Contact wells on a network of wires

A network has the vertices A, B, C, D, E, wires of lengths AB = 1, BC = 1, AD = 1 and CE = 2, and two infinite leads at A, one infinite lead at C, one infinite lead at D and one infinite lead at E. A continuous ψ on it has the energy ∫ψ′² − Σgᵢψ(i)², with g = (1, 2, 3/2, 1/2, −1) at the vertices. Enclose the lowest energy E₀.

Bounds are rounded outwards (lower ones down, upper ones up). Gaps and percentages come from the rounded numbers as printed.

At fixed values v on the wells, the least ∫(ψ′² + κ²ψ²) is κv·Mv. A stretch of length L adds coth κL to M's diagonal at both ends and −1/sinh κL between them, and a half-line adds 1. So E₀ ≥ −κ² exactly when κM − diag g ≥ 0, and as no off-diagonal entry is positive it is enough that κ(Mv)ᵢ ≥ gᵢvᵢ for one positive v. Rational e^κ makes M rational.

κ = ln 5 gives (coth, 1/sinh) = (13/12, 5/12) for L = 1 and (313/312, 25/312) for L = 2. With v = (1, 1, 1, 1, 1),
  (10/3) ln 5 ≥ 1, as (Mv)₁ = 25/6 − 5/12 − 5/12 = 10/3
  (4/3) ln 5 ≥ 2, as (Mv)₂ = −5/12 + 13/6 − 5/12 = 4/3
  (101/39) ln 5 ≥ 3/2, as (Mv)₃ = −5/12 + 321/104 − 25/312 = 101/39
  (5/3) ln 5 ≥ 1/2, as (Mv)₄ = −5/12 + 25/12 = 5/3
  (25/13) ln 5 ≥ −1, as (Mv)₅ = −25/312 + 625/312 = 25/13
so E₀ ≥ −ln²5 > −2.591.

κ = ln(11/4) gives (coth, 1/sinh) = (137/105, 88/105) for L = 1 and (14897/14385, 3872/14385) for L = 2. With v = (4, 15, 7, 2, 1),
  (88/21) ln(11/4) ≥ 4, as (Mv)₁ = 1936/105 − 88/7 − 176/105 = 88/21
  (3142/105) ln(11/4) ≥ 30, as (Mv)₂ = −352/105 + 274/7 − 88/15 = 3142/105
  (30329/2877) ln(11/4) ≥ 21/2, as (Mv)₃ = −88/7 + 16017/685 − 3872/14385 = 30329/2877
  (44/35) ln(11/4) ≥ 1, as (Mv)₄ = −352/105 + 484/105 = 44/35
  (726/4795) ln(11/4) ≥ −1, as (Mv)₅ = −3872/2055 + 29282/14385 = 726/4795
so E₀ ≥ −ln²(11/4) > −1.024.

κ = ln(8/3) gives (coth, 1/sinh) = (73/55, 48/55) for L = 1 and (4177/4015, 1152/4015) for L = 2. Then v = (1, 4, 2, 1, 0) has Mv = (16/55, 8, 13026/4015, 16/11, −2304/4015), and κv·Mv = (16/55 + 32 + 26052/4015 + 16/11) ln(8/3) < 1 + 32 + 6 + 1/2 = Σgv². So E₀ ≤ −ln²(8/3) < −0.962.

So −1.024 ≤ E₀ ≤ −0.962, a gap of 6.2% of |E₀|. Numerically (uncertified) E₀ ≈ −0.9958. On the same scale the lower bounds −2.591 and −1.024 miss it by 160% and 2.8%, and the upper by 3.4%.